Rydberg blockade on a 21-site patch of the triangular lattice, at detuning Δ = 6

21 atoms sit on a triangular grid of spacing 1 (dots are empty):
   .   .   1   .   .   .
 .   2   3   4   5   6
   7   8   9  10  11  12
13  14  15  16  17   .
   .  18  19  20  21   .
A radius of 1.3 blockades 44 pairs. No such pair may be doubly excited. In units of half the Rabi frequency, H = −Σ σˣᵢ − Δk on the allowed configurations, where k counts excited atoms and Δ = 6. Bound the lowest energy E₀.

Bounds, including those on Hψ/ψ, ⟨k⟩ and the cliques' levels, are rounded outwards (lower ones down, upper ones up) unless marked ≈. Widths come from the printed bounds.

Keeping the blockade only inside the cliques {1,3,4}, {2,8}, {5,6,11}, {7,13,14}, {9,10,16}, {12}, {15,18,19}, {17,20,21} enlarges the space, which can only lower the energy. Each clique is then a superatom whose drive grows as √size, with lowest level −(6 + √(36 + 4×3))/2 > −6.465, −(6 + √(36 + 4×2))/2 > −6.317 and −(6 + √(36 + 4×1))/2 > −6.163, so E₀ ≥ −6×6.465 − 6.317 − 6.163 = −51.27.

Off-diagonal elements are ≤ 0, so E₀ ≥ min Hψ/ψ for any ψ > 0 (Barta). The N(k) configurations with k excitations leave at most F(k) atoms free to be excited. Take ψ = 2.2ᵏ. Then Hψ/ψ (last column) is lowest for an excited set that leaves the most free:
k | N | such a set | its free atoms | F | −k/2.2 − 6k − 2.2F ≥
0 | 1 | {} | {1…21} | 21 | −46.2
1 | 21 | {1} | {2,5…21} | 18 | −46.06
2 | 166 | {1,2} | {5,6,9…21} | 15 | −45.91
3 | 632 | {1,2,13} | {5,6,9,10,11,12,15…21} | 13 | −47.97
4 | 1233 | {1,2,5,12} | {9,13…21} | 10 | −47.82
5 | 1217 | {1,2,5,12,13} | {9,15…21} | 8 | −49.88
6 | 573 | {1,2,5,9,12,13} | {17…21} | 5 | −49.73
7 | 118 | {1,2,5,9,12,13,18} | {17,20,21} | 3 | −51.79
8 | 9 | {1,2,5,9,12,13,17,18} | {} | 0 | −51.64
So this ψ gives E₀ ≥ −51.79. From above, ψ = 9.6ᵏ weights the rows by N×92.16ᵏ, mostly k = 7 (12.4%) and k = 8 (87.0%). The unrounded weights give ⟨k⟩ ≥ 7.8627, so E₀ ≤ −(6 + 2/9.6)⟨k⟩ ≤ −48.81.

Now let ψ be any function of k. Barta gives E₀ ≥ −51.52 if every ratio r(k) = ψ(k+1)/ψ(k) has F(k)r(k) ≤ 51.52 − 6k − k/r(k−1). Rounding each down:
  r(0) = 51.52/21 → 2.453
  r(1) = (51.52 − 6 − 1/2.453)/18 → 2.506
  r(2) = (51.52 − 12 − 2/2.506)/15 → 2.581
  r(3) = (51.52 − 18 − 3/2.581)/13 → 2.489
  r(4) = (51.52 − 24 − 4/2.489)/10 → 2.591
  r(5) = (51.52 − 30 − 5/2.591)/8 → 2.448
  r(6) = (51.52 − 36 − 6/2.448)/5 → 2.613
  r(7) = (51.52 − 42 − 7/2.613)/3 → 2.28
and finally 51.52 − 48 − 8/2.28 ≈ 0.011 ≥ 0. This is a tridiagonal eigenproblem with squared off-diagonals (k+1)F(k) = 21, 36, 45, 52, 50, 48, 35, 24. Rayleigh's upper bound replaces F(k) by its mean (k+1)N(k+1)/N(k), giving 21, 2²×166/21 ≈ 31.6, 3²×632/166 ≈ 34.3, 4²×1233/632 ≈ 31.2, 5²×1217/1233 ≈ 24.7, 6²×573/1217 ≈ 16.9, 7²×118/573 ≈ 10.1, 8²×9/118 ≈ 4.88.

Barta's and Rayleigh's bounds, each optimized separately, with parameters counted after symmetry and widths relative to the 1.7283 that driving provably gains below −48:
  ψ(k), from the two tridiagonal eigenvalues (8 parameters): [−51.5125, −48.8179], 156%
  a factor per excited atom (21 parameters, 0.2 s): [−50.2783, −49.6891], 34%
  × a function of k (28 parameters, 0.1 s): [−50.1930, −49.6892], 29%
  × a factor per free atom (45 parameters, 1 s): [−49.7656, −49.7248], 2.4%
  × pair factors at distance 2 in the blockade graph (100 parameters, 8 s): [−49.7540, −49.7254], 1.7%
  eigenvector (all 3970 configurations): [−49.7284, −49.7283]

With 100 parameters, the ψ found by minimizing ⟨H⟩ has min Hψ/ψ ≈ −57.20, while Barta's best ψ has ⟨H⟩ ≈ −49.7192.

Eigenvectors also give E₀ ≥ −47.798 at Δ = 5.75 and −51.6638 at 6.25. By concavity in Δ, the ground state's ⟨k⟩ lies between 4(49.7283 − 47.798) = 7.7212 and 4(51.6638 − 49.7283) = 7.742. So a measurement finds one of the 9 maximum independent sets with probability ≥ ⟨k⟩ − 7 ≥ 0.7212 (numerically 0.76).